A Lovász matrix for six Majorana fermions with seven couplings

The γᵢ are Hermitian, with γᵢγⱼ + γⱼγᵢ = 2δᵢⱼ, and act on 8 states, of both fermion parities. A string is a Hermitian product such as iγ₁γ₂, and squares to 1. Enclose the lowest eigenvalue E₀ of
  (a) H = −2iγ₁γ₅ + γ₁γ₂γ₃γ₄ + γ₁γ₂γ₃γ₆ + 2γ₁γ₂γ₄γ₅ − γ₁γ₂γ₄γ₆ + 2γ₂γ₃γ₅γ₆ − 2γ₂γ₄γ₅γ₆
  (b) H = 3iγ₁γ₅ − γ₁γ₂γ₃γ₄ + γ₁γ₂γ₃γ₆ − 4γ₁γ₂γ₄γ₅ + γ₁γ₂γ₄γ₆ + 3γ₂γ₃γ₅γ₆ + 2γ₂γ₄γ₅γ₆

Bounds are rounded outwards (lower ones down, upper ones up). Percentages come from the rounded numbers as printed.

(a) These terms anticommute:
  iγ₁γ₅ with γ₁γ₂γ₃γ₄, γ₁γ₂γ₃γ₆, γ₁γ₂γ₄γ₆, γ₂γ₃γ₅γ₆, γ₂γ₄γ₅γ₆
  γ₁γ₂γ₃γ₄ with γ₁γ₂γ₃γ₆, γ₁γ₂γ₄γ₅, γ₁γ₂γ₄γ₆
  γ₁γ₂γ₃γ₆ with γ₁γ₂γ₄γ₆, γ₂γ₃γ₅γ₆
  γ₁γ₂γ₄γ₅ with γ₁γ₂γ₄γ₆, γ₂γ₄γ₅γ₆
  γ₁γ₂γ₄γ₆ with γ₂γ₄γ₅γ₆
  γ₂γ₃γ₅γ₆ with γ₂γ₄γ₅γ₆
On any set of mutually anticommuting strings P, Σ⟨P⟩² ≤ 1, because the operator Σ⟨P⟩P has the mean Σ⟨P⟩² and squares to that same number. These inequalities can be added with weights. The weighted sets
  3 × {γ₁γ₂γ₃γ₄, γ₁γ₂γ₄γ₅, γ₁γ₂γ₄γ₆}
  2 × {iγ₁γ₅, γ₁γ₂γ₃γ₄, γ₁γ₂γ₃γ₆, γ₁γ₂γ₄γ₆}
  3 × {iγ₁γ₅, γ₁γ₂γ₃γ₆, γ₂γ₃γ₅γ₆}
  6 × {iγ₁γ₅, γ₂γ₃γ₅γ₆, γ₂γ₄γ₅γ₆}
  4 × {γ₁γ₂γ₄γ₅, γ₁γ₂γ₄γ₆, γ₂γ₄γ₅γ₆}
add up to 11⟨iγ₁γ₅⟩² + 5⟨γ₁γ₂γ₃γ₄⟩² + 5⟨γ₁γ₂γ₃γ₆⟩² + 7⟨γ₁γ₂γ₄γ₅⟩² + 9⟨γ₁γ₂γ₄γ₆⟩² + 9⟨γ₂γ₃γ₅γ₆⟩² + 10⟨γ₂γ₄γ₅γ₆⟩² ≤ 18. By Cauchy–Schwarz, with each squared coupling divided by its coefficient in that sum,
  ⟨H⟩² ≤ 18·(4/11 + 1/5 + 1/5 + 4/7 + 1/9 + 4/9 + 4/10) = 15874/385,
so E₀ ≥ −6.4212.

The strings γ₁γ₂γ₃γ₆, γ₂γ₃γ₅γ₆, γ₂γ₄γ₅γ₆, γ₁γ₂γ₄γ₅, γ₁γ₂γ₃γ₄ form an odd cycle in which only neighbours anticommute, so such sets need not be optimal. Write H = Σ hₖPₖ, in the order of H's terms. For a real symmetric N ⪰ 0, the operator Σ NₖₗPₖPₗ is a sum of squares, and the entries of anticommuting pairs drop out of it. With Nₖₗ = −5hₖhₗ for commuting pairs, take N =
  [16, 4, −8, 20, −8, −15, −2]
  [4, 11, 6, 6, −6, −10, 10]
  [−8, 6, 11, −10, 1, 3, 10]
  [20, 6, −10, 27, −11, −20, −3]
  [−8, −6, 1, −11, 6, 10, −3]
  [−15, −10, 3, −20, 10, 19, −4]
  [−2, 10, 10, −3, −3, −4, 14]
It is positive semidefinite, since
  xᵀNx = (1/6)(−8x₁ − 6x₂ + x₃ − 11x₄ + 6x₅ + 10x₆ − 3x₇)² + (1/5)(−4x₁ + 5x₂ + 7x₃ − 5x₄ + 7x₇)² + (1/21)(−5x₁ + 4x₃ − 5x₄ + 7x₆ + 3x₇)² + (1/126)(2x₁ − 3x₃ + 9x₄ − 11x₇)² + (1/45)(−x₁ + 3x₃ − 2x₇)² + (2/9)(2x₁ + x₇)² + x₇².
All cross terms cancel in 5H² + Σ NₖₗPₖPₗ = 5·19 + 104. So H² ≤ 199/5 and E₀ ≥ −6.3088.

For an upper bound, start from the uniform mixture with γ₁γ₂γ₄γ₅ = γ₂γ₃γ₅γ₆ = −1. With c = cos θ and s = sin θ, U = exp(iθG/2) has U†PU = cP + i·sPG if P anticommutes with G. Apply U in turn for
  G = γ₁γ₂γ₃γ₆, c₁ = 21/29, s₁ = −20/29
  G = iγ₁γ₆, c₂ = 12/13, s₂ = 5/13
  G = iγ₁γ₅, c₃ = 15/17, s₃ = −8/17
  G = iγ₃γ₅, c₄ = 40/41, s₄ = 9/41
Only products of the fixed strings have nonzero means in the starting state, so ⟨iγ₁γ₅⟩ = −s₁c₂c₄ = 9600/15457, ⟨γ₁γ₂γ₃γ₄⟩ = −c₂s₄ = −108/533, ⟨γ₁γ₂γ₃γ₆⟩ = c₁c₂s₃c₄ = −80640/262769, ⟨γ₁γ₂γ₄γ₅⟩ = −c₂c₄ = −480/533, ⟨γ₁γ₂γ₄γ₆⟩ = −s₂s₃ = 40/221, ⟨γ₂γ₃γ₅γ₆⟩ = −c₁c₂c₃ = −3780/6409, ⟨γ₂γ₄γ₅γ₆⟩ = s₂c₃c₄ = 3000/9061. This gives ⟨H⟩ = −2·(9600/15457) − 108/533 − 80640/262769 + 2·(−480/533) − 40/221 + 2·(−3780/6409) − 2·(3000/9061) ≤ −5.5755.

Hence −6.3088 ≤ E₀ ≤ −5.5755, a gap of 13% of the trial energy's depth below the spectrum's mean (at 0). Numerically (uncertified) E₀ ≈ −5.8730, so the lower bound has 59% of the slack.

(b) The weighted sets
  1 × {γ₁γ₂γ₃γ₄, γ₁γ₂γ₄γ₅, γ₁γ₂γ₄γ₆}
  1 × {iγ₁γ₅, γ₁γ₂γ₃γ₆, γ₂γ₃γ₅γ₆}
  1 × {iγ₁γ₅, γ₂γ₃γ₅γ₆, γ₂γ₄γ₅γ₆}
  1 × {γ₁γ₂γ₄γ₅, γ₁γ₂γ₄γ₆, γ₂γ₄γ₅γ₆}
add up to 2⟨iγ₁γ₅⟩² + ⟨γ₁γ₂γ₃γ₄⟩² + ⟨γ₁γ₂γ₃γ₆⟩² + 2⟨γ₁γ₂γ₄γ₅⟩² + 2⟨γ₁γ₂γ₄γ₆⟩² + 2⟨γ₂γ₃γ₅γ₆⟩² + 2⟨γ₂γ₄γ₅γ₆⟩² ≤ 4. By Cauchy–Schwarz,
  ⟨H⟩² ≤ 4·(9/2 + 1 + 1 + 16/2 + 1/2 + 9/2 + 4/2) = 86,
so E₀ ≥ −√86 ≥ −9.2737.

With Nₖₗ = −4hₖhₗ for commuting pairs, take N =
  [35, 10, 11, 48, −12, 35, −1]
  [10, 10, −2, 13, −4, 12, 8]
  [11, −2, 9, 16, −3, 10, −8]
  [48, 13, 16, 67, −16, 48, −2]
  [−12, −4, −3, −16, 5, −12, −1]
  [35, 12, 10, 48, −12, 36, 1]
  [−1, 8, −8, −2, −1, 1, 12]
It is positive semidefinite, since
  xᵀNx = (1/5)(−12x₁ − 4x₂ − 3x₃ − 16x₄ + 5x₅ − 12x₆ − x₇)² + (1/155)(31x₁ + 2x₂ + 19x₃ + 48x₄ + 31x₆ − 17x₇)² + (2x₂ − x₃ + x₆ + 2x₇)² + (1/899)(−13x₂ + 16x₃ + 29x₄ + 2x₇)² + (1/87)(15x₂ − 14x₃ + 20x₇)² + (4/3)(x₃ − x₇)².
All cross terms cancel in 4H² + Σ NₖₗPₖPₗ = 4·41 + 174. So H² ≤ 169/2 and E₀ ≥ −13√2/2 ≥ −9.1924.

For an upper bound, start from the uniform mixture with γ₁γ₂γ₄γ₅ = 1, γ₂γ₃γ₅γ₆ = −1. Apply U in turn for
  G = γ₁γ₂γ₃γ₆, c₁ = 21/29, s₁ = 20/29
  G = iγ₁γ₆, c₂ = 40/41, s₂ = 9/41
  G = iγ₁γ₅, c₃ = 12/13, s₃ = −5/13
Then ⟨iγ₁γ₅⟩ = −s₁c₂ = −800/1189, ⟨γ₁γ₂γ₃γ₄⟩ = 0, ⟨γ₁γ₂γ₃γ₆⟩ = c₁c₂s₃ = −4200/15457, ⟨γ₁γ₂γ₄γ₅⟩ = c₂ = 40/41, ⟨γ₁γ₂γ₄γ₆⟩ = s₂s₃ = −45/533, ⟨γ₂γ₃γ₅γ₆⟩ = −c₁c₂c₃ = −10080/15457, ⟨γ₂γ₄γ₅γ₆⟩ = −s₂c₃ = −108/533. This gives ⟨H⟩ = 3·(−800/1189) − 4200/15457 − 4·(40/41) − 45/533 + 3·(−10080/15457) + 2·(−108/533) ≤ −8.6387.

Hence −9.1924 ≤ E₀ ≤ −8.6387, a gap of 6.4% of the trial energy's depth below the spectrum's mean (at 0). Numerically E₀ ≈ −8.9029, so the lower bound has 52% of the slack.